Particular solutions in a convex pentagon

The vertices are A(1, 0), B(2, 0), C(10, 1), D(1, 7) and E(0, 1), anticlockwise. Enclose the lowest eigenvalues of the continuum −∇² with hard walls.

Bounds are rounded outwards (lower ones down, upper ones up), and the relative error ε is rounded up.

In polar coordinates about a corner, with θ = 0 on the next side and continuous across the polygon, write [ν] = J_ν(0.813r) sin νθ. If ν is a multiple of 180°/angle, this vanishes on both adjacent sides. The sum u of the terms below solves −∇²u = 0.813²u exactly, and is fitted to be small on the walls. Every fit starts from an accurate finite-element estimate of the level.

corner | angle | terms | r, θ at (3, 2.5) | value there
A | 135° | 0.65[4/3] + 3.33[8/3] + 2.45[4] − 1.76[16/3] | 3.202, 51.3° | 0.9548
B | 172.87° | −1.32[1.041] − 2.11[2.082] − 1.01[3.124] + 2.71[4.165] − 0.13[5.206] | 2.693, 61.1° | −1.3544
C | 40.82° | 2.12[4.410] | 7.159, 21.6° | 0.8194
D | 65.77° | 0.27[2.737] − 0.19[5.473] | 4.924, 33.4° | 0.1209
E | 125.54° | 0.78[1.434] − 1.94[2.868] + 3.04[4.301] | 3.354, 71.6° | 0.4605

side | u at its midpoint, corner by corner | proved bound on its size along the side
AB | 0.0183 − 0.0336 + 0.0288 = 0.0135 | 0.014
BC | 0.5773 + 0.0308 − 0.6130 = −0.0049 | 0.0096
CD | 1.3287 − 0.7206 − 0.6127 = −0.0046 | 0.0069
DE | −1.0052 + 1.0216 − 0.0121 = 0.0043 | 0.0057
EA | −0.0476 + 0.0588 − 0.0056 = 0.0056 | 0.0068

On the disc of radius 2.35 about (3, 2.5), the angular mean of u is 1.001 J₀(0.813r), whose square integrates to 1.001²π×2.35²(J₀² + J₁²), with J₀ = 0.276 and J₁ = 0.581 at the rim. So ‖u‖ ≥ 2.68. Then ε = (wall maximum)√area/‖u‖ ≤ 0.014√35.5/2.68 ≤ 0.032, and Moler–Payne puts a level between 0.813²/(1 ± ε), in [0.640, 0.683]. It is λ₁, since finite elements prove λ₂ ≥ 1.34. Longer sums, with the wavenumber refitted, give:

terms | relative error ε | lower | upper | time
16 | 0.025 | 0.644 | 0.678 | 0.1 s
24 | 0.0027 | 0.6597 | 0.6634 | 0.2 s
32 | 0.00076 | 0.6610 | 0.6621 | 0.2 s
40 | 0.00012 | 0.66143 | 0.66160 | 0.3 s
48 | 1.2×10⁻⁵ | 0.661503 | 0.661520 | 0.4 s

With one corner left out and all 32 terms placed at the others, ε is 0.0096 without A (ν = 4/3), 0.0092 without E (ν = 1.434), 0.0081 without B (ν = 1.041), 0.0013 without D (ν = 2.737) and 0.00088 without C (ν = 4.410).

Higher levels are enclosed in the same way, and numbered by finite-element bounds on their neighbours.

level | the one before ≤ | the next ≥ | ε, 48 terms | enclosure
2 | 0.662 | 1.72 | 3.6×10⁻⁵ | 1.357384 to 1.357483
3 | 1.36 | 2.22 | 8.8×10⁻⁵ | 1.74441 to 1.74473
4 | 1.75 | 2.82 | 5.4×10⁻⁵ | 2.25178 to 2.25204